Stability against breakup of d p K⁻ μ⁻

Four point charges move in continuous three-dimensional space, with H = Σ pᵢ²/2mᵢ + Σᵢ<ⱼ qᵢqⱼ/rᵢⱼ and ħ = 1. Particles 1 to 4 are d, p, K⁻, μ⁻, with charges +1, +1, −1, −1 and masses 17.75, 8.88, 4.672, 1 in muon masses, so that energies are in muonic hartree. Only Coulomb forces act, and nothing decays. E is the bottom of the spectrum, at zero total momentum. Labels such as 13 name groups of particles. Is there a bound state, and by how much?

All bounds are rounded outwards (lower ones down, upper ones up), with T and the required −V rounded up. Percentages come from the printed numbers and, except the first trial function's, are rounded down.

By the HVZ theorem the continuum starts at the lowest breakup into two fragments. A trial energy proves binding only against lower bounds on those. A fragment with no attraction counts as 0, and a pair with attraction −g/r and ν = 1/mᵢ + 1/mⱼ has −g²/(2ν). Triples are bounded below by a verified local energy (Barta) or by their pairs. Upper bounds come from Gaussians or from their own breakups. Rounded outwards:
13 (d K⁻): g = 1, ν = 1/17.75 + 1/4.672, energy [−1.84926, −1.84925]
14 (d μ⁻): g = 1, ν = 1/17.75 + 1, energy [−0.47334, −0.47333]
23 (p K⁻): g = 1, ν = 1/8.88 + 1/4.672, energy [−1.53068, −1.53067]
24 (p μ⁻): g = 1, ν = 1/8.88 + 1, energy [−0.44940, −0.44939]
123 (d p K⁻): [−1.87090, −1.85846], at least 0.49% below its pair 13
124 (d p μ⁻): [−0.51419, −0.51269], at least 8.3% below its pair 14
134 (d K⁻ μ⁻): [−1.85212, −1.84925], not shown to be below its pair 13
234 (p K⁻ μ⁻): [−1.53344, −1.53067], not shown to be below its pair 23

The breakups are:
fragments | their charges | energy
13 + 24 | 0, 0 | [−2.29866, −2.29864]
14 + 23 | 0, 0 | [−2.00402, −2.00400]
123 + 4 | +1, −1 | [−1.87090, −1.85846]
134 + 2 | −1, +1 | [−1.85212, −1.84925]
234 + 1 | −1, +1 | [−1.53344, −1.53067]
124 + 3 | +1, −1 | [−0.51419, −0.51269]
12 + 34 | +2, −2 | 0
The lowest is 13 + 24.

A first trial function is exp(−Σ aᵢⱼrᵢⱼ²), with a₁₃ = 3.9, a₁₄ = 0.0025, a₂₃ = 0.018, a₂₄ = 0.23 and the rest zero. Its kinetic energy is (3/2)Σaν ≈ (3/2)(3.9 × 0.2704 + 0.0025 × 1.056 + 0.018 × 0.3267 + 0.23 × 1.113) ≈ 1.979. Each ⟨1/r⟩ is √(8/(πΩ)), where Ω is the pair's resistance in a network of conductances aᵢⱼ: Ω₁₂ = 49.04, Ω₁₃ = 0.2563, Ω₁₄ = 52.29, Ω₂₃ = 48.85, Ω₂₄ = 4.307, Ω₃₄ = 52.11. The potential energy is 0.2279 − 3.152 − 0.2207 − 0.2283 − 0.7689 + 0.2211 ≈ −3.921. The total, about −1.942, is 16% short of −2.29866.

Sums of such Gaussians, with every aᵢⱼ locally optimized as a random search adds terms, under a growing cap on their widths, give in ball arithmetic the upper bounds U. Margins are relative, and rounded down.
Gaussians | U | margin below −2.29866 | seconds
1 | −1.948 | −15.3% | 0.2
3 | −2.225 | −3.21% | 0.5
8 | −2.291 | −0.334% | 1.5
20 | −2.29783 | −0.0362% | 3.1
60 | −2.31684 | 0.790% | 6.3
200 | −2.31839 | 0.858% | 20

U first passes −2.29866 with 60 Gaussians. The system is bound, by at least 0.0197. A separate splitting of H into triples gives E ≥ −2.5776, so the binding energy is at most 0.279.

In the last trial state (⟨1/r⟩ is rounded so as to raise the energy, and ⟨r⟩ is uncertified):
pairs | qᵢqⱼ | ⟨1/r⟩ | ⟨r⟩ | ⟨r⟩ of the pair alone
12 | +1 | 0.92974 | 1.54 | –
13 | −1 | 3.3717 | 0.469 | 0.406
14 | −1 | 0.67291 | 2.16 | 1.58
23 | −1 | 1.2700 | 1.47 | 0.490
24 | −1 | 0.88530 | 1.67 | 1.67
34 | +1 | 0.63345 | 2.20 | –
Its potential energy is thus V ≤ −4.6367, and its kinetic energy is found to be T ≤ 6.0889/m₁ + 1.3660/m₂ + 6.5477/m₃ + 0.42006/m₄. For other masses the same state, best dilated, gives E ≤ −V²/(4T). That proves binding if it's below each breakup whose fragments don't have opposite charges, since a 1/r tail binds any that do. For example:
change | T | E ≤ | those breakups ≥ | verdict
m₁ × 0.8 | 2.4042 | −2.2355 | −2.2071 (13 + 24) | bound
m₁ × 1.25 | 2.2498 | −2.3889 | −2.3791 (13 + 24) | bound
m₂ × 0.8 | 2.3569 | −2.2804 | −2.2876 (13 + 24) | undecided
m₂ × 1.25 | 2.2877 | −2.3494 | −2.3080 (13 + 24) | bound
m₃ × 0.8 | 2.6688 | −2.0139 | −1.9932 (13 + 24) | bound
m₃ × 1.25 | 2.0382 | −2.6370 | −2.6466 (13 + 24) | undecided
m₄ × 0.8 | 2.4235 | −2.2177 | −2.2162 (13 + 24) | bound
m₄ × 1.25 | 2.2344 | −2.4054 | −2.3972 (13 + 24) | bound
At the original masses it's enough that −V ≥ 4.6172 > √(4 × 2.3185 × 2.29866). The repulsions add up to at most 1.564 and can only raise thresholds, so they could all be 1.2% stronger.

Suppose that only one level of the trial state's symmetry lay below ρ = −2.29866, which isn't proved. With the state's variance of 0.214 and ρ − U ≥ 0.0197, Temple's inequality would give E ≥ −2.318390 − 0.214/0.0197 ≥ −13.2, no better than −2.5776. A further calculation, which weights the residual by the inverse kinetic energy (Lehmann and Goerisch), would give −2.3362. Without the hypothesis, this shows only that some level lies between that value and ρ.